Casimir bounds for Ni₅Cu₂ as a pentagonal bipyramid

Sites 1…5 are Ni²⁺ (s = 1); sites 6, 7 are Cu²⁺ (s = 1/2). H = Σ J Sᵢ·Sⱼ over 15 bonds (model values, cm⁻¹):
J = 20 on 1–6, 1–7, 2–6, 2–7, 3–6, 3–7, 4–6, 4–7, 5–6, 5–7
J = 8 on 1–2, 1–5, 2–3, 3–4, 4–5
Bound E₀, the lowest of its 972 energies, by splitting H into solvable pieces.

Bounds are rounded outwards (lower ones down, upper ones up). Gaps, the slack and its shares come from the printed numbers.

If H is a sum of pieces, E₀ is at least the sum of their lowest eigenvalues. S(A) sums the spins on the sites A, so S(A)² = Σ s(s+1) + 2Σ Sᵢ·Sⱼ. Two such spins of sizes a and b, coupled to c (written a ⊗ b → c), have S(A)·S(B) = [c(c+1) − a(a+1) − b(b+1)]/2. Images are under the 20 symmetries generated by (2 5)(3 4), (6 7) and (1 2 3 4 5).

Minimizing each bond, E₀ ≥ −5×8×1×(1 + 1) − 10×20×(1/2)×(1 + 1) = −280. That would need S₁·S(2,5,6,7) = −2×2 − 2×1 = −6, below its minimum −4.

A star is a site with some of its neighbours. A linear program shares the couplings among stars:
  16 S₆·S(1…5) ≥ −16×(1/2)×(5 + 1) = −48; likewise S₇·S(1…5)
  4 S₁·S(2,5,6,7) ≥ −4×1×(3 + 1) = −16; likewise S₂·S(1,3,6,7), S₃·S(2,4,6,7), S₄·S(3,5,6,7) and S₅·S(1,4,6,7)
Pairs in several pieces get their full J: 2×4 = 8 on 1–2; 16 + 4 = 20 on 1–6 (and pairs equivalent by symmetry). So E₀ ≥ −2×48 − 5×16 = −176. No weights do better: ⟨Sᵢ·Sⱼ⟩ = −1.4 on 1–2, 1–5, 2–3, 3–4, 4–5; −0.6 on 1–6, 1–7, 2–6, 2–7, 3–6, 3–7, 4–6, 4–7, 5–6, 5–7 obeys all such inequalities at this energy. But it makes S(1,2,6)² = 4.75 + 2×(−1.4 − 2×0.6) = −0.45, below its minimum 0.75.

Adding triangles:
  12 S₆·S(1…5) ≥ −12×(1/2)×(5 + 1) = −36; likewise S₇·S(1…5)
  2 S(1,2,6)² ≥ 2×(1/2)×(3/2) = 1.5 [10 images]
Pairs in several pieces get their full J: 2×4 = 8 on 1–2; 12 + 2×4 = 20 on 1–6 (and pairs equivalent by symmetry). Subtract the squares' s(s+1) terms, 20×0.75 + 40×2 = 95. So E₀ ≥ −2×36 + 10×1.5 − 95 = −152. Bicliques such as S(6,7)·S(1…5) gain nothing.

S(A)², S(B)² and S(A)·S(B) commute, so mixed pieces are solvable too, bonded or not:
  20 S₆·S(1…5) + 1.6 S(1…5)² is least at 1/2 ⊗ 3 → 5/2: 20×(−2) + 1.6×12 = −20.8 [2 images]
  −3.2 S₁·S(3,4) + 0.8 S(3,4)² is least at 1 ⊗ 2 → 3: −3.2×2 + 0.8×6 = −1.6 [5 images]
Pairs in several pieces get their full J: 2×3.2 + 1.6 = 8 on 1–2; 2×3.2 − 2×3.2 = 0 on 1–3 (and pairs equivalent by symmetry). Subtract the squares' s(s+1) terms, 24×2 = 48. So E₀ ≥ −2×20.8 − 5×1.6 − 48 = −97.6.

Any state's mean energy bounds E₀ from above. A collinear state with 6, 7 down frustrates 1–2, 1–5, 2–3, 3–4, 4–5 and gives −10×10 + 5×8 = −60. In a coupled state Sᵢ acts as gᵢS(A) (projection theorem), with g = 1 at first. Joining A to B adds the energy K times the product S(A)·S(B), where K = Σ J gᵢgⱼ over the bonds between them:
  Align S(1,3) to 2: g = 1/2.
  Align S(2,5) to 2: g = 1/2.
  Align S(6,7) to 1: g = 1/2.
  S(1,3) with S(2,5), 2 ⊗ 2 → 2: product (6 − 6 − 6)/2 = −3, K = 3×8×(1/2)×(1/2) = 6, energy −18; g scales by 1/2 and 1/2.
  S(1,2,3,5) with S₄, 2 ⊗ 1 → 3: product (12 − 6 − 2)/2 = 2, K = 2×8×(1/4) = 4, energy 8; g scales by (6 + 2)/12 = 2/3 and 1/3.
  S(1…5) with S(6,7), 3 ⊗ 1 → 2: product (6 − 12 − 2)/2 = −4, K = 8×20×(1/6)×(1/2) + 2×20×(1/3)×(1/2) = 20, energy −80.
So E₀ ≤ −18 + 8 − 80 = −90, with S = 2.

method | certified E₀ | relative gap to −92.944
15 bonds | ≥ −280.000 | 201%
+ 107 stars | ≥ −176.000 | 89%
+ 10 triangles | ≥ −152.000 | 64%
+ 41 bicliques | ≥ −152.000 | 64%
7 pieces as above | ≥ −97.600 | 5.0%
SDP, ⟨O†O⟩ ≥ 0 for O linear in the spins (4 moments, <0.1 s) | ≥ −168.369 | 81%
SDP, O quadratic (24 moments, <0.1 s) | ≥ −96.955 | 4.3%
collinear | ≤ −60.000 | 35%
coupled | ≤ −90.000 | 3.2%
diagonalization (blocks ≤ 55, <0.1 s) | −92.945 to −92.944 | 0

Uncertified ⟨Sᵢ·Sⱼ⟩, averaged over images, in one of the degenerate ground states (coupled state in brackets): −0.324 (−0.250) on 1–2, −0.400 (−0.400) on 1–6. The last split's slack, −92.944 + 97.6 = 4.656, divides among its pieces by how far their means in that state (from unrounded correlations) exceed their minima:
piece | mean | minimum | share with images
−3.2 S₁·S(3,4) + 0.8 S(3,4)² | −0.67 | −1.6 | 100%
20 S₆·S(1…5) + 1.6 S(1…5)² | −20.8 | −20.8 | 0%

Diagonalization finds S = 2 for the ground state. It puts other total spins, led by 1, above −91.367, so at least 1.577 cm⁻¹ higher.